Can H₆⁵⁺ as a piece of the face-centred cubic lattice hold together at any size?

Nuclei 1–6, each of charge 1, are fixed at (0,1,1), (1,1,0), (2,0,0), (2,2,0), (3,1,0) and (4,1,1), in units of a/√2. An electron in ℝ³, at distances r₁, …, r₆ from them, has H = −½Δ − 1/r₁ − … − 1/r₆ in atomic units. Does its ground energy E(a), plus the nuclear repulsion, ever fall below hydrogen's −0.5? If the charges are multiplied by t, below which t* does some size fall under the scaled atom's −0.5t²?

Bounds are rounded outwards (lower ones down, upper ones up), with coefficients of −1/a² rounded up and sizes after "up to" rounded down. The gap comes from the printed bounds.

The point group C₂v makes the sites within {1,6}, {2,5} and {3,4} equivalent. The repulsion is u/a with u = 6/1 + 2/1.41 + 4/1.73 + 2/2.24 + 1/2.83, which with exact distances is between 10.9 and 11.0. So H₆⁵⁺ can be bound only where B = a(−0.5 − E) exceeds u.

Large a. For any vector field F, ‖∇ψ + Fψ‖² ≥ 0 shows that E is above the least value of W = potential + ½div F − ½F². Take F radial, of size Z(1 − r²/(0.5a)²), within 0.5a of each nucleus Z, and zero elsewhere. There the other charges Z′, at distances xa, attract by at most Φ/a + Gr/a², with Φ = Σ Z′/x and G = Σ Z′/(x(x − 0.5)). So W ≥ −Z²/2 − Φ/a − Gr/a² + (Z²r²/2 − 2Zr)/(0.5a)². Minimizing over r leaves −Z²/2 − Φ/a − (2 + 0.25G/Z)²/(0.5a²). Outside, W is harmonic, and it jumps up on leaving a sphere, so it is no lower. With exact distances and Φ and G rounded up, E is above the least of these:
site 1: Φ = 1/1 + 2/1.73 + 1/2.24 + 1/2.83 ≈ 2.96 and G = 1/(1×0.5) + 2/(1.73×1.23) + 1/(2.24×1.74) + 1/(2.83×2.33) ≈ 3.35, giving −0.5 − 2.96/a − 16.2/a²;
site 2: Φ = 3/1 + 1/1.41 + 1/2.24 ≈ 4.16 and G = 3/(1×0.5) + 1/(1.41×0.914) + 1/(2.24×1.74) ≈ 7.04, giving −0.5 − 4.16/a − 28.3/a²;
site 3: Φ = 2/1 + 1/1.41 + 2/1.73 ≈ 3.87 and G = 2/(1×0.5) + 1/(1.41×0.914) + 2/(1.73×1.23) ≈ 5.72, giving −0.5 − 3.87/a − 23.6/a².

Small a. E rises with a (Lieb–Simon) from the united atom's −18, so B ≤ u up to a = 10.9/17.5 ≥ 0.62. Birman–Schwinger floors carry that on. They keep 3 shells of Sturmians a site, and overstate the attraction by giving all later shells the next one's strength, 1/4:
E(0.62) ≥ −6.56 covers a ≤ 10.9/6.06, so up to 1.7.
E(1.7) ≥ −3.37 covers a ≤ 10.9/2.87, so up to 3.7.
E(3.7) ≥ −2.55 covers a ≤ 10.9/2.05, so up to 5.3.
From 5.3 on, the large-a formula gives B ≤ 9.5 ≤ 10.9. So no size of this H₆⁵⁺ is bound. With 1 and 2 shells the steps only get to 1.9 and 3.5. It takes 3 steps with 3 shells (60 ms) and 3 steps with 4 shells (80 ms).

Charges times t, at size a/t, have t² times the energy and t³ times the repulsion, so t* = sup B/u. (Below it the cluster beats one atom and bare nuclei, though it may still break up in other ways.) The floors below use 12 shells, or where starred Neumann bracketing with a sphere around each nucleus. Between rows E rises, and a²E lies above its chord, being a minimum of functions linear in a. That gives a ceiling on B throughout the stretch from the row before. The last column, from Gaussians, is uncertified.
a | E ≥ | B ≤ | B ≤, throughout | B ≈
0.5 | −7.437 | 3.47 | 3.72 | 3.47
1 | −4.709 | 4.21 | 4.21 | 4.21
1.5 | −3.494 | 4.50 | 4.50 | 4.49
2 | −2.800 | 4.60 | 4.60 | 4.59
2.5 | −2.349 | 4.63 | 4.63 | 4.61
3 | −2.034 | 4.61 | 4.63 | 4.59
4 | −1.627 | 4.51 | 4.61 | 4.47
5 | −1.386 | 4.43 | 4.51 | 4.34
6 | −1.239 | 4.44 | 4.46 | 4.24
8 | −1.089 | 4.72 | 4.72 | 4.17
10 | −1.020 | 5.20 | 5.20 | 4.16
12 | −0.9845 | 5.82 | 5.82 | 4.16
15 | −0.8947* | 5.93 | 5.97 | 4.16
20 | −0.7752* | 5.51 | 5.95 | 4.15
Beyond 20, the large-a formula gives B ≤ 5.58. At a = 2.5 a Sturmian trial function has E ≤ −2.339, so B reaches 4.59. The ceiling 5.97 comes from 12 ≤ a ≤ 15, where B is really about 4.16, so most of the slack there is in the floors. So 4.59/11 ≤ t* ≤ 5.97/10.9, or t* is in [0.417, 0.548], a gap of 31% of the lower end.